Ground state of 15 particles with the Coulomb repulsion 1/r on a sphere under gravity

15 identical classical particles lie on the sphere ρ² + z² = 1, each with the energy U = 5(1 + z) (ρ is the distance from the z axis). Each of the 105 pairs adds v = 1/r, with r the straight-line distance. Enclose the lowest energy E₀ over all configurations.

Bounds are rounded outwards (lower ones down, upper ones up). Gaps come from the printed bounds, and shares of the gap are rounded so that they add up.

The tangent in r² at r = 1.46 gives v ≥ 1.0273 − 0.16067r² (rounded outwards). All points lie in a ball of squared radius 1, so Σ_pairs r² ≤ 225, while U ≥ 0, and E₀ ≥ 71.7.

The best of 600 numerical descents (point group C2v), with its particles grouped by place on the meridian, and with distances and energies from the unrounded positions:
particles | ρ | z | azimuths φ (°) | nearest r | ΣU | Σv within
8 | 0.98 to 0.99 | −0.22 to −0.16 | 0 45 90 135 180 225 270 315 | 0.7 to 0.75 | 32.075 | 22.887
6 | 0.63 to 0.64 | −0.78 to −0.77 | 0 60 120 180 240 300 | 0.631 | 6.733 | 17.368
1 | 0 | −1 | – | 0.665 | 0 | 0
Pairs between rows add 42.355 (1 with 2), 6.319 (1 with 3), 8.957 (2 with 3). The total, verified and rounded up, gives E₀ ≤ 136.694.

Let K(x, x′) = Σ_m K_m(s, s′) cos m(φ − φ′), s being the place on the meridian. If each K_m is a positive semidefinite form in a few functions of s, then Σ_ij K, with i = j included, is a sum of squares. Subtracting it and sharing the one-body terms among the pairs gives E₀ ≥ 105 min [v − 2K(x, x′) + W(x) + W(x′)] with W = [U − K(x, x)]/14. With functions adapted to the trial configuration above, a semidefinite program picks K at sampled positions, and the minimum is then bounded rigorously on small cells that cover all positions. Its dual, the relaxed optimum, is a pair distribution that no configuration need have. The table gives its (uncertified) particle count and mean z in zones cut midway between the rows above. Gaps are relative to 15a|v′(a)| = 21.5, with a = 0.697 the median nearest distance.
functions for m = 0, 1, … | relaxed optimum | lower bound | gap | seconds
4 2 1 | 8 at −0.32, 3.64 at −0.62, 3.36 at −0.98 | 128.44 | 38% | 6.2
6 3 2 1 | 7.4 at −0.26, 5.91 at −0.7, 1.69 at −0.98 | 133.21 | 16% | 7.2
7 5 4 3 2 1 | 6.45 at −0.14, 7.52 at −0.71, 1.03 at −0.99 | 136.039 | 3.0% | 10
10 8 6 5 5 4 2 1 1 | 7.13 at −0.16, 6.54 at −0.73, 1.33 at −0.97 | 136.542 | 0.71% | 10
13 11 10 8 8 7 6 5 3 2 1 1 | 7.13 at −0.16, 6.51 at −0.73, 1.36 at −0.97 | 136.591 | 0.48% | 22

A harmonic costs nothing on a thin ring where its own sum vanishes. On the trial's largest row, the unrounded angles give Σ_ij cos m(φ − φ′) = 0, 0.003, 0, 3×10⁻⁶, 0, 0.03, 0, 63.89, 0, 0.08, 0 for m = 1 to 11. Of the best kernel's gap of 0.103 (with shares from unrounded values), 24% is the trial's Σ_ij K, led by m = 0 (12%), m = 6 (8%) and m = 2 (4%). Passing from sampled positions to whole cells loses 36%, and the rest is pairs above the minimum.

The number n of particles with z > cos(11π/16) ≈ −0.556 is 8 in the trial and 7.21 in the best kernel's relaxed optimum. Adding up the table's zones by their means would give 7.13, but the cut runs through a zone. Once n is fixed, pairs with two, one or no particles there can have separate minima. For n = 8 a new kernel gives 28 × 1.301325 + 56 × 1.30104 + 21 × 1.300366 ≥ 136.603. One more kernel is made for n = 0 to 7 together and one for n = 9 to 15 together (44 s in all), and each n takes the best bound from any kernel, the earlier ones included:
n | E, at least
0 | 136.613
1 | 136.612
2 | 136.610
3 | 136.609
4 | 136.608
5 to 6 | 136.607
7 to 8 | 136.606
9 | 136.612
10 | 136.637
11 | 136.660
12 | 136.682
13 to 15 | 136.701
Bounds above 136.694 rule out all but n = 0 to 12 for a ground state. In all, 136.606 ≤ E₀ ≤ 136.694, a gap of 0.41% against the tangent's 302%.